Cutting a 10-site piece of the triangular lattice into fragments: lower bounds in the attractive Hubbard model

The sites, with one orbital each, lie on a triangular grid:

   1   2   3   4
 5   6       7   8
       9  10

The 14 nearest-neighbour bonds are 1–2–3–4, 5–6, 7–8, 9–10, 1–5, 1–6, 2–6, 3–7, 4–7, 4–8, 6–9 and 7–10. The Hamiltonian is H = −t Σ hᵢⱼ + U Σ nᵢ↑nᵢ↓, where hᵢⱼ = Σσ (c†ᵢσ cⱼσ + h.c.) hops along a bond. Here t = 1 and U = −2, so energies are in units of t.

We bound E₀, the lowest energy of this finite lattice model with 10 electrons, using interacting pieces of at most six sites.

Bounds are rounded outwards (lower ones down, upper ones up). Gaps and percentages come from the printed numbers.

From above, the best determinant found gives −19.233 and a Lanczos vector of spin 0 over 63,504 determinants gives E₀ ≤ −19.780, with a hopping energy of −13.1. For a lower bound, put xᵢ = nᵢ − 1 and qᵢ = xᵢ²/2. Since Σxᵢ = 0, the on-site terms equal −2Σqᵢ, and any multiple μΣxᵢ can be subtracted. If H is cut into pieces, E₀ is at least the sum of their lowest eigenvalues, each taken over all electron numbers N and spins S (Anderson's bound).

Start with the bonds. Each term is shared equally among those of the 14 pieces that contain it. Here μ = 0. Like pieces share a row.

piece | how many | N, S | energy ≥
−h₁₂ − (2/3)(q₁ + q₂) | 3 | 2, 0 | −2.36093
−h₁₅ − (2/3)q₁ − q₅ | 2 | 2, 0 | −2.45961
−h₁₆ − (2/3)q₁ − (1/2)q₆ | 4 | 2, 0 | −2.31283
−h₅₆ − q₅ − (1/2)q₆ | 4 | 2, 0 | −2.40986
−h₉,₁₀ − (q₉ + q₁₀) | 1 | 2, 0 | −2.56156

So E₀ ≥ −3×2.36093 − 2×2.45961 − 4×2.31283 − 4×2.40986 − 2.56156 = −33.45433. The pieces' ground states disagree: ⟨q₁⟩ is 0.286 in {1, 6} but 0.301 in {1, 5} (the symmetry-averaged trial state has 0.336). Moving a little of a term to the piece where it contributes the higher energy raises the sum.

The next table tunes the shares, then adds a free-electron piece that spans the whole graph (its minimum is −Σ|one-electron levels|), and then lets overlapping pieces trade terms Sᵢ·Sⱼ, xᵢxⱼ and longer hops that cancel in the sum. Each entry has its own tuned μ. A piece that lies inside a larger one is dropped.

pieces | how many | sites in each | equal | tuned | free piece | trades | gap/hopping energy | seconds
bonds | 14 | 2 | −33.455 | −33.443 | −22.737 | −22.737 | 23% | 0.5
stars (a site and its neighbours) | 6 | 3–5 | −22.299 | −20.789 | −20.690 | −20.519 | 5.6% | 0.9
connected triples | 20 | 3 | −25.940 | −23.465 | −21.740 | −21.540 | 13% | 1.4
connected sets of four | 27 | 4 | −25.141 | −21.441 | −21.021 | −20.668 | 6.8% | 5.0
bonds with all their neighbours | 6 | 4–6 | −21.594 | −20.309 | −20.303 | −20.020 | 1.8% | 20

For the bonds with all their neighbours, the three steps remove 71%, 0.3% and 16% of the equal shares' gap.

Here is a whole certificate on the bonds with all their neighbours, with the shares from the column “tuned” rounded. Here μ = 0.35. Two pieces are left with no terms. Copies are images under the symmetry (1↔4, 2↔3, 5↔8, 6↔7, 9↔10). A piece's slack is its mean in the symmetry-averaged trial state less its bound.

piece | copies | N, S | energy ≥ | slack
−0.7(h₁₂ + h₂₆) − 0.6(h₁₅ + h₅₆) − 0.5(h₁₆ + h₂₃) − 0.2h₆₉ − 1.05q₁ − 1.9q₂ − 0.15q₃ − 1.25q₅ − 0.95q₆ + 0.05q₉ − 0.3(x₁ + x₅) − 0.2x₂ − 0.15x₃ − 0.25x₆ + 0.05x₉ | 2 | 6, 0 | −5.306 | 0.153
−0.3(h₁₂ + h₂₆) − 0.4(h₁₅ + h₅₆) − 0.5(h₁₆ + h₉,₁₀) − 0.8h₆₉ − 0.95q₁ + 0.05q₂ − 0.75q₅ − 1.05q₆ − 2q₉ − 0.05q₁₀ − 0.05(x₁ + x₅) − 0.1x₆ − 0.15x₉ − 0.25x₁₀ | 2 | 8, 0 | −4.868 | 0.131

So E₀ ≥ −2×5.306 − 2×4.868 = −20.348. The slacks of all copies add up to 0.568, which is this certificate's gap, and 54% of that lies in the piece on {1, 2, 3, 5, 6, 9} and its image. The best entry in the table of all the cuts gives −20.020 ≤ E₀ ≤ −19.780.